Boundary terms in a cluster bound for the Hubbard model on the square lattice with flux π at n = 1

Spin-½ electrons move on an infinite two-dimensional lattice with sites A and B in each cell. Each cell's bonds, with the far end's cell offset in brackets, are of two types:
  α: A–B, B–A(1,0), with t = 1
  β: A–A(0,1), with t = 1; B–B(0,1), with t = −1
Each site has four bonds.

  H = −Σ_bonds t T_ij + Σ_sites (U/2) q_i²,

with T_ij = Σ_σ (c†_iσ c_jσ + h.c.) and q_i = n_i − 1. Here U = 4. There is n = 1 electron per site, and e is the ground-state energy per site.

Take the cluster A00 B00 A01 B01 A02, with sites numbered 1 to 5 in that order. Sites are named by position, so B10 is site B of cell (1,0). Which equalities between the means of equivalent operators raise its lower bound on e most, starting from equal weights?

Bounds are rounded outwards (lower ones down, upper ones up). Gaps and percentages come from the printed numbers.

Averaging a ground state over the lattice's symmetries keeps its energy and gives equivalent terms equal means. All sites are equivalent. Symmetries may change signs of c, so within a type a hopping on a bond of opposite t counts with a minus sign. So if a cluster operator h has the same total coefficient, for each type of term, as one cell of H, then 2e = ⟨h⟩, which is at least the lowest level λ of h over all sectors of particle number and Sᶻ. Particle–hole symmetry makes a chemical potential unnecessary. A cluster's means refer to the lowest state of h, or to a mixture if there are several. The cluster has the bonds α 12 34, β 13 24 35. Equal weights give
  h = −(T_12 + T_34) − (2/3)(T_13 + T_35) + (2/3) T_24 + 0.8(q_1² + q_2² + q_3² + q_4² + q_5²),
and e ≥ −1.8222. The largest sector has 100 states. Some of the means that should agree are (uncertified)
  q_1² 0.366, q_2² 0.368, q_3² 0.386, q_4² 0.364, q_5² 0.102;
  T_12 1.611, T_34 1.498;
  T_13 0.962, −T_24 1.026, T_35 0.719.

Upper bounds come from trial states. Uncorrelated sites, filled at random so as to minimize just the on-site terms, have energy 0. A Hartree–Fock state in a doubled cell (local spins up to 0.23, hardly any net spin) gives e ≤ −0.9351. Separate strips holding 7/8 of the bonds, in matrix-product states of bond dimension 120, give e ≤ −0.9505. A gap is the distance from a lower bound to −0.9505, relative to the energy 0.9505 gained over the uncorrelated sites.

If operators F and G are equivalent in the lattice, a multiple of F − G may be added to h, and the best one forces ⟨F⟩ = ⟨G⟩. The sign changes can also make a mean vanish. Such operators are left out here, although forcing them to zero may gain more than any of these relations. We write S_i for the spin at i, X_ij = Σ_σ (c†_iσ c_jσ + h.c.)(n_i,−σ − ½), Y_ij = Σ_σ (c†_iσ c_jσ + h.c.)(n_i,−σ − n_j,−σ)², S_ij = ½ c†_i σ c_j + h.c. (σ being the Pauli matrices) and R_kij = c†_k↑ c†_k↓ (c_i↓ c_j↑ + c_j↓ c_i↑) + h.c. For the five types of operator whose means disagree most, among simple ones on up to three orbitals, imposing just the most violated relation gives
  q_3² T_12 − q_5² T_34, with mean 0.532: e ≥ −1.7137;
  −T_24 − T_35, with mean 0.307: e ≥ −1.8113;
  q_3² − q_5², with mean 0.284: e ≥ −1.7301;
  X_54 + X_45, with mean 0.236: e ≥ −1.7695;
  −Y_24 − Y_35, with mean 0.201: e ≥ −1.8166.
Each step below makes such trials and keeps the best, reoptimizing all coefficients. An arrow is a translation, and ~ another symmetry.
step | F | G | their sites | ⟨F⟩, ⟨G⟩ before | both after | lower bound | its rise as a share of the starting gap
1 | q_3² T_12 | q_5² T_34 | A01 A00 B00 → A02 A01 B01 | 0.614, 0.082 | 0.518 | −1.7137 | 12%
2 | Y_12 | Y_34 | A00 B00 → A01 B01 | 1.349, 1.148 | 1.219 | −1.7019 | 1.4%
3 | −T_24 | T_35 | B00 B01 ~ A01 A02 | 1.078, 0.739 | 0.919 | −1.6799 | 2.5%
4 | −q_2² T_13 | q_3² T_24 | B00 A00 A01 ~ A01 B00 B01 | −0.229, −0.366 | −0.266 | −1.6543 | 2.9%
5 | S_3·S_4 | S_1·S_2 | A01 B01 → A00 B00 | −0.342, −0.489 | −0.357 | −1.6330 | 2.4%
6 | Y_35 | Y_13 | A01 A02 → A00 A01 | 0.562, 0.405 | 0.483 | −1.6262 | 0.8%
7 | S_2·S_45 | −S_5·S_23 | B00 B01 A02 ~ A02 B00 A01 | 0.096, 0.006 | 0.018 | −1.6235 | 0.3%
8 | q_1² T_35 | q_5² T_13 | A00 A01 A02 ~ A02 A00 A01 | 0.267, 0.184 | 0.242 | −1.6217 | 0.2%
9 | X_54 | −X_45 | A02 B01 ~ B01 A02 | 0.065, −0.006 | 0.021 | −1.6189 | 0.3%
10 | R_145 | R_514 | A00 B01 A02 ~ A02 A00 B01 | 0.022, −0.009 | 0.020 | −1.6180 | 0.1%
11 | −q_4² T_13 | q_3² T_24 | B01 A00 A01 ~ A01 B00 B01 | −0.262, −0.292 | −0.279 | −1.6173 | 0.1%
12 | q_3² | q_1² | A01 → A00 | 0.346, 0.325 | 0.344 | −1.6169 | 0.05%
13 | R_123 | −R_214 | A00 B00 A01 ~ B00 A00 B01 | 0.258, 0.230 | 0.246 | −1.6157 | 0.1%
14 | q_3 T_14 | −q_2 T_14 | A01 A00 B01 ~ B00 A00 B01 | −0.231, −0.248 | −0.240 | −1.6150 | 0.1%
15 | q_2 T_45 | −q_5 T_23 | B00 B01 A02 ~ A02 B00 A01 | 0.048, 0.010 | 0.014 | −1.6145 | 0.1%

At step 4 the largest mismatch, 0.185 between T_35 and T_13, would have gained 0.0103, against 0.0256 for the one kept. Steps 1, 2, 4, 5, 6, 7, 8, 9, 10, 11, 13, 14 and 15 bring in operators that h did not contain. Rounded to three decimals, the final certificate adds to h
  0.275(q_3² T_12 − q_5² T_34) + 0.403(Y_12 − Y_34) + 0.529(−T_24 − T_35) + 0.26(−q_2² T_13 − q_3² T_24) + 0.607(S_3·S_4 − S_1·S_2) + 0.18(Y_35 − Y_13) + 0.05(S_2·S_45 + S_5·S_23) + 0.147(q_1² T_35 − q_5² T_13) + 0.171(X_54 + X_45) + 0.108(R_145 − R_514) + 0.138(−q_4² T_13 − q_3² T_24) + 0.247(q_3² − q_1²) + 0.27(R_123 + R_214) + 0.195(q_3 T_14 + q_2 T_14) + 0.038(q_2 T_45 + q_5 T_23).
With 0, 1, 2, … electrons the lowest levels are about 4.00, 0.77, −2.23, −3.220, −3.229, −3.229, −3.229, −3.220, −2.23, 0.77, 4.00. The proved minimum gives e ≥ −3.2291/2 ≥ −1.6146. A separate certificate, not shown, has less rounded coefficients, and its own minimum over all particle numbers gives −1.6145.

Optimizing the weights of H's terms imposes 7 relations and gives −1.6284. Whole families, with P_ij = c†_i↑ c†_i↓ c_j↓ c_j↑ + h.c., add to that:
family | more relations | lower bound | share of that gap closed
+ q_k² S_i·S_j | 17 | −1.6129 | 2.3%
+ S_k·S_ij | 6 | −1.6162 | 1.8%
+ X_ij | 6 | −1.6171 | 1.7%
+ R_kij | 6 | −1.6174 | 1.6%
+ S_i·S_j | 5 | −1.6175 | 1.6%
+ q_k T_ij | 6 | −1.6198 | 1.3%
+ q_k² T_ij | 11 | −1.6199 | 1.3%
+ P_ij | 5 | −1.6219 | 1.0%
+ q_i q_j | 5 | −1.6230 | 0.8%
+ q_i² q_j² | 5 | −1.6265 | 0.3%
+ Y_ij | 3 | −1.6266 | 0.3%
+ the families on up to two orbitals together | 29 | −1.6113 | 2.5%
+ the families on up to three orbitals together | 75 | −1.6049 | 3.5%
The first eight families' largest mismatches at the optimized weights are q_4² S_3·S_5 −0.007 against q_3² S_2·S_4 −0.044; S_1·S_23 −0.232 against −S_2·S_14 −0.326; X_54 0.128 against −X_45 −0.016; R_123 0.275 against R_345 0.228; S_3·S_5 −0.093 against S_2·S_4 −0.137; q_3 T_45 −0.228 against q_1 T_23 −0.275; −q_4² T_35 −0.247 against q_1² T_24 −0.312; P_23 −0.005 against P_45 −0.043.
The last row took 3 s from a warm start, and the 15 chosen relations reach 96% of its gain over their starting point.

The gap 0.6544 of the best bound splits among the terms of H by the difference of their uncertified means (each T as on the first bond of its type):
term | coefficient per site | mean in the bound | in the best trial state | part of the gap
q_i² | 2 | 0.3443 | 0.3128 | −0.0630
T_ij on α bonds | −1 | 1.5652 | 0.8205 | 0.7447
T_ij on β bonds | −1 | 0.7282 | 0.7556 | −0.0274
These approximate parts add up to 0.6543.

Result: −1.6049 ≤ e ≤ −0.9505, a gap of 69%. The lower bound comes from adding the families on up to three orbitals together, by a separate certificate that is not shown. The best mean-field energy found, −0.9351, is too high by 0.0154 to 0.6698.